Contact forces on a line: energy bounds for AAAABB with masses 1 : 1

Particles on a continuous line, at zero total momentum, have H = Σpᵢ²/2mᵢ − Σgᵢⱼ δ(xᵢ − xⱼ), with ħ = 1, masses m_A = 1 and m_B = 1, and couplings g_AA = 0, g_AB = 1 and g_BB = 2. Like particles are bosons. Bound the bottom E of the spectrum of AAAABB, and test its stability.

Bounds given as decimals are rounded outwards (lower ones down, upper ones up), and decimal values of ε down. Percentages come from the printed numbers.

Pairs. If the kinetic energy is shared out as Σaᵢⱼpᵢⱼ², with pᵢⱼ conjugate to xᵢ − xⱼ, each attractive pair contributes at least −g²/4a. With μ the reduced mass, the naive a = 1/(10μ) drops the pairs' overall motion, and Hall and Post's a = (mᵢ + mⱼ)/(2μΣm) does not. Their optimized version also mixes spectators' momenta into each pᵢⱼ (particles are numbered alphabetically). Percentages are gaps to the best upper bound, relative to its size.
The attractive pairs AB and BB get a = (1/5, 1/5) and E ≥ 8 × (−5/4) − 5 = −15 (214%), or a = (1/3, 1/3) and E ≥ 8 × (−3/4) − 3 = −9 (88%). With p₁₅ = (p₁ − p₅)/2 − (5/22)(p₂ + p₃ + p₄) − (17/77)p₆ and p₅₆ = (p₅ − p₆)/2, the shares can be a = (0.4726, 0.7052), rounded down, and E ≥ −5.650 (18%).

Orderings. Cut space into the orderings of the particles, and split each contact's g into shares y and y′ for the two orderings that meet there. In one ordering, give the particles numbers u that step up by y from left to right. Completing the squares |∂ᵢΨ + 2mᵢuᵢΨ|², with Σmu shifted to 0, absorbs those shares and leaves the energy ε = −2[Σmu² − (Σmu)²/Σm], so E ≥ min ε. One choice is y = g/2. Another is Barta's, 2mᵢuᵢ = −∂ᵢ ln ψ for ψ = exp(−Σκᵢⱼ|xᵢ − xⱼ|) with κ = μg, and then ε is ψ's local energy. Mirror images are counted together.
Here κ = 0 (AA), 1/2 (AB) and 1 (BB).
ordering | ε for y = g/2 | 2mu from ψ | its ε
AAAABB | −11/3 | −1, −1, −1, −1, 1, 3 | −7
AAABAB | −4 | −1, −1, −1, 0, 0, 3 | −6
AAABBA | −23/3 | −1, −1, −1, 0, 2, 1 | −4
AABAAB | −11/3 | −1, −1, −1, 0, 0, 3 | −6
AABABA | −20/3 | −1, −1, −1, 0, 2, 1 | −4
AABBAA | −9 | −1, −1, −1, 1, 1, 1 | −3
ABAAAB | −8/3 | −1, −2, 0, 0, 0, 3 | −7
ABAABA | −5 | −1, −2, 0, 0, 2, 1 | −5
BAAAAB | −1 | −3, 0, 0, 0, 0, 3 | −9
Halving is limited by AABBAA, where u = (0, 0, 1/2, 3/2, 2, 2) and E ≥ −2[21/2 − 6²/6] = −9 (88%). Barta's choice is limited by BAAAAB, and gives E ≥ −9 (88%).

Best shares. Maximizing min ε, with y + y′ ≥ g at each contact, is a convex problem, whose solution is rounded here. The last column compares its multipliers with the orderings' probabilities in the best one-term trial state, each rounded so that they add up to 1.
ordering | y | ε | probability
AAAABB | 0, 0, 0, 0.71, 1 | −4.905 | 0.114 / 0.087
AAABAB | 0, 0, 0.42, 0.29, 1.07 | −4.876 | 0.120 / 0.101
AAABBA | 0, 0, 0.46, 1, −0.07 | −4.899 | 0.186 / 0.210
AABAAB | 0, 0.15, 0.58, 0, 1.09 | −4.880 | 0.111 / 0.098
AABABA | 0, 0.17, 0.54, 0.8, −0.09 | −4.821 | 0.176 / 0.203
AABBAA | 0, 0.2, 1, 0.2, 0 | −4.920 | 0.105 / 0.137
ABAAAB | −0.1, 0.85, 0, 0, 1.1 | −4.907 | 0.089 / 0.072
ABAABA | −0.1, 0.83, 0, 0.83, −0.1 | −4.888 | 0.072 / 0.075
BAAAAB | 1.1, 0, 0, 0, 1.1 | −4.840 | 0.027 / 0.017
So E ≥ −4.920, and with six decimals in y, E ≥ −4.882 (2.2%, 0.1 s).

Upper bounds. The state exp(−Σ c × gap between neighbours) is continuous if each rate c depends only on the two groups that the gap separates, and an ordering then has weight Π1/c, as does its mirror image.
Barta's ψ has c = 1 (A|AAABB), 3 (B|AAAAB), 2 (AA|AABB), 3 (AB|AAAB), 4 (BB|AAAA), 3 (AAA|ABB) and 3 (AAB|AAB), and the weighted mean of its ε gives E ≤ −4.591. Rates (1.3, 2.7, 2.3, 3.1, 3.6, 3.1, 3.2) give −4.748, and a sum of six such terms gives −4.777 (3.6 s).

Result. The same method bounds the fragments, whose energies are the break-up thresholds. For the whole cluster, −4.882 ≤ E ≤ −4.777. The thresholds obey E(AAABB) ≥ −3.838, E(AABB) + E(AA) ≥ −2.835, E(ABB) + E(AAA) ≥ −1.884 and E(AAAAB) ≥ −1.168, and the rest are no lower than the last, so AAAABB is stable by at least 0.93.